Two electrons in a double well, in one dimension

Two electrons (ħ = m = 1) move in the continuum on the whole line, in the potential v(x) = −4/cosh²(x + 1.25) − 4.5/cosh²(x − 1.25). They have the softened Coulomb repulsion w(r) = 2/√(r² + 0.0625). E is the lowest singlet, and E′ the lowest triplet.

Bounds, including those on v, orbital energies and Onsager's cost, are rounded outwards (lower ones down, upper ones up). Gaps come from the printed numbers.

Cutting the line at ±5 with Neumann conditions can only lower E, and v ≥ −0.011 outside. With one or two electrons out there, their repulsion dropped and the rest bounded as below, the energy is at least −3.442 − 0.011 = −3.453 or −2 × 0.011 = −0.022. So a lower bound for |x| < 5 holds on the whole line, up to −3.453.

Inside the cuts, orbitals 1 to 4 have energies of at least −3.442, −2.994, −1.628, −0.817. Dropping w gives E ≥ −2 × 3.442 = −6.884.

Onsager: w is positive definite, so the two electrons with countercharges 0.5 and 0.6 at −1.25 and 1.25 have energy ≥ 0, self-terms included. In place of their repulsion, v gains 0.5w(|x + 1.25|) + 0.6w(|x − 1.25|), at a cost of ½(2 + 0.5² + 0.6²)w(0) + 0.3w(2.5) ≤ 10.679. The new levels inside the cuts give E ≥ −2 × 0.587 − 10.679 = −11.853, worse than dropping w.

A preliminary trial state gives E ≤ −5.53. Bazley's inequality w ≥ P[P(w + c)⁻¹P]⁻¹P − c holds for any projection P and shift c > 0. If P keeps the orbital products with energy under the cutoff −5.53 + c, all others stay at or above −5.53, and a finite matrix gives the bound. For the orbitals (1,1) alone, ⟨w⟩ ≈ 3.671 would become 1/0.3628 − 0.3 ≈ 2.456 at c = 0.3. The cutoff −5.23 keeps (1,1), (1,2) and (2,2), where 1/(w + 0.3) ≈ [[0.363, −0.163, −0.087], [−0.163, 0.670, 0.187], [−0.087, 0.187, 0.409]]. From unrounded entries and orbital energies, H becomes [[−4.043, 0.660, 0.370], [0.660, −4.886, −0.705], [0.370, −0.705, −3.437]], which gives −5.548. The best trial state's main configurations in the first eight orbitals have these uncertified weights.
orbitals | energy | in that matrix's lowest state | in the best trial state
(1,2) | −3.442 − 2.994 = −6.436 | 0.6755 | 0.6501
(1,1) | −2 × 3.442 = −6.884 | 0.1999 | 0.1899
(2,2) | −2 × 2.994 = −5.988 | 0.1245 | 0.1178
(1,3) | −3.442 − 1.628 = −5.070 | left out | 0.0352
(2,3) | −2.994 − 1.628 = −4.622 | left out | 0.0056
(1,4) | −3.442 − 0.817 = −4.259 | left out | 0.0007
(2,4) | −2.994 − 0.817 = −3.811 | left out | 0.0004
all others | – | 0.0001 | 0.0003

Rayleigh–Ritz with walls at ±5 gives upper bounds, and gaps are relative to w's effect, 1.35.
c | cutoff | Neumann states | lower | upper | gap | time
0.3 | −5.23 | 3 | −5.55 | −5.39 | 12% | 30 ms
2 | −3.53 | 8 | −5.5324 | −5.5302 | 0.16% | 30 ms
5 | −0.53 | 28 | −5.53209 | −5.53185 | 0.018% | 30 ms
10 | 4.47 | 72 | −5.532024 | −5.531927 | 0.0072% | 30 ms
30 | 24.47 | 242 | −5.531992 | −5.531974 | 0.0013% | 80 ms
Neumann cuts at ±2 give −6.225 inside but only −6.444 outside, and walls there give −4.651. Neumann cuts at ±3 give −5.556 inside and −3.964 outside, and walls there give −5.509. Altogether −5.531992 ≤ E ≤ −5.531974.

The same method encloses the other state.
state | bound without w (inside the cuts) | main orbitals and weight | lower | upper | minus E
lowest triplet | −6.436 | (1,2), 97% | −5.524691 | −5.524674 | [0.007283, 0.007318]

Other repulsions give:
w | E | E′ − E
0.2/√(r² + 0.0625) | [−6.56070, −6.56064] | [0.22289, 0.22296]
0.5/√(r² + 0.0625) | [−6.27584, −6.27578] | [0.08074, 0.08082]
1/√(r² + 0.0625) | [−5.99319, −5.99315] | [0.02863, 0.02869]
3/√(r² + 0.0625) | [−5.10840, −5.10837] | [0.00246, 0.00252]